Weighted clusters for the SU(4) Heisenberg model on the triangle-decorated square-octagon lattice, J = (1, 1, 1, 1)

SU(4) spins, each with four colours, sit on the infinite square-octagon lattice with an extra site joined to both ends of every bond. Its 2D cell has ten sites (A1 to A4, B1 to B4, C1, C2), and A4(0,−1) is A4 shifted by (0,−1) cells. Each cell's 18 bonds form four symmetry classes:
class 1, J₁ = 1: A1–A2, A1–A3, A2–A4, A3–A4 (original bonds, making squares)
class 2, J₂ = 1: A1–B1, A1–B4, A2–B1, A2–B3, A3–B2, A3–B4, A4–B2, A4–B3 (making octagons)
class 3, J₃ = 1: A1–A4(0,−1), A2–A3(−1,0) (original bonds, making dimers)
class 4, J₄ = 1: A1–C1, A2–C2, A3–C2(1,0), A4–C1(0,1) (making three-site paths)
H = Σ J Pᵢⱼ counts each bond once. Pᵢⱼ swaps two sites' colours. Bound the ground-state energy per site, e.

Bounds are rounded outwards (lower ones down, upper ones up), and a tiny safety margin can shift even round values. Gaps and percentages come from the printed numbers.

Let p₁, p₂, p₃, p₄ be the means of ⟨P⟩ over each class. Then e = 0.4 p₁ + 0.8 p₂ + 0.2 p₃ + 0.4 p₄. The contents of Young diagrams with at most four rows show 2p₂ + p₃ + p₄ ≥ −3 on a four-arm star (A1, B1, B4, C1, A4(0,−1)) and 2p₁ + 2p₂ + p₄ ≥ −3 on a five-arm star (A1, A2, A3, B1, B4, C1). Multiplying by 0.2 and 0.2 and summing gives e ≥ −1.2000.

Any state bounds e from above. These repeat a unit along the given cell vectors, perhaps with commuting or disjoint gates on top, so that interval arithmetic can evaluate them on the infinite lattice.
optimized unit | repeated by | e ≤
ten unentangled spins | (1,0) (0,1) | 10⁻⁶
one 8-site and two 1-site clusters | (1,0) (0,1) | −0.7532
one 8-site and two 1-site clusters joined by two 2-site gates | (1,0) (0,1) | −0.7965

For Anderson's cluster bound, spread one cell's total couplings, 4 for p₁, 8 for p₂, 2 for p₃ and 4 for p₄, over the matching terms in a cluster, to make an operator W. Averaged over its symmetry copies, ⟨W⟩ = 10e in the ground state, so e ≥ λ/10 for its lowest eigenvalue λ. The weights can be tuned, and other terms added with weights that cancel over equivalent places, since neither changes that average. These are four of 20 clusters tried with tuned weights, each the best trade-off of bound and simplicity in its size range, except II, picked as a weaker contrast:
I, A1 with its six neighbours: A1, A4(0,−1), C1, A2, A3, B1, B4
II, a triangle with four of its eight neighbours: A1, C1, A4(0,−1), B1, A2, B3(0,−1), A2(0,−1)
III, A1 with its six neighbours and two further sites: A1, A4(0,−1), C1, A2, A3, B1, B4, B2, B3
IV, A1 with its six neighbours and three further sites: A1, A4(0,−1), C1, A2, A3, A4, B1, B4, B2, B3

The table has certified lower bounds on e, with the number of free weights in brackets. The gap is from a row's best bound to the best trial state's energy, relative to 1.2465, that state's depth below the infinite-temperature energy 0.45.
cluster | sites | bonds by class | equal weights | tuned weights | added pair terms | added three-site terms | gap | seconds
I | 7 | 2+4+1+2 | −1.2001 | −1.0301 (2) | none free | none free | 19% | 0.4
II | 7 | 2+4+1+2 | −1.4325 | −1.4010 (1) | none free | none free | 48% | 0.4
III | 9 | 2+6+1+2 | −1.2135 | −1.0301 (3) | −1.0237 (7) | not run | 18% | 1
IV | 10 | 4+8+1+2 | −1.2425 | −1.0288 (5) | −1.0212 (11) | not run | 18% | 6
On IV, tuned weights close 48% of the gap from −1.2425 and added pair terms 1.7%.

Number the sites of I from 1 to 7. Each row's terms share its weight evenly.
for | terms | equal weight | mean in a ground state of that W | tuned weight
p₁ | 1–4, 1–5 | 4 | −0.500 | 4
p₂ | 1–6, 1–7 | 4 | −0.500 | 7.06
p₂ | 4–6, 5–7 | 4 | −1.000 | 0.94
p₃ | 1–2 | 2 | −0.500 | 2
p₄ | 1–3 | 2 | −0.500 | 3.53
p₄ | 2–3 | 2 | −1.000 | 0.47
Equal weights let p₂ be −1.000 on 4–6 but −0.500 on the equivalent 1–6. Tuning gives these two terms the weights 0.47 and 3.5, and both means become −0.739 in a mixture of the tuned W's lowest states. For the Young diagrams [3,2,1,1], [2,2,2,1], [4,1,1,1], [3,3,1], [4,2,1], W's lowest levels are −10.3009, −9.9658, −9.8782, −7.2268, −6.4984, and no other sector goes below the least of them. With these rounded weights, interval Cholesky factorization proves W ≥ −10.3010, so e ≥ −1.0301.

The best lower bound is the table's entry for IV with added pair terms, whose certificate isn't printed. So −1.0212 ≤ e ≤ −0.7965, which is 0.7965 to 1.0212 below the unentangled state's 0.
uncertified mean | optimum of cluster IV | best trial state | difference × coefficient in e
p₁ | −0.1963 | −0.4231 | −0.0907
p₂ | −0.6904 | −0.8188 | −0.1027
p₃ | −0.3582 | 0.2593 | 0.1235
p₄ | −0.7968 | −0.0602 | 0.2946
The last column adds up to 0.2247, which is cluster IV's gap.

Retuning cluster I, without added terms, at other values of J₃ gives these bounds, beside its uncertified means:
J₃ | e ≥ | p₁ | p₂ | p₃ | p₄
0.25 | −1.0245 | −0.36 | −0.81 | 0.14 | −0.61
0.5 | −1.0202 | −0.33 | −0.79 | 0.03 | −0.64
0.75 | −1.0219 | −0.30 | −0.77 | −0.10 | −0.68
1.25 | −1.0464 | −0.16 | −0.69 | −0.41 | −0.82
1.5 | −1.0719 | −0.08 | −0.63 | −0.60 | −0.89
2 | −1.1428 | −0.02 | −0.55 | −0.81 | −0.94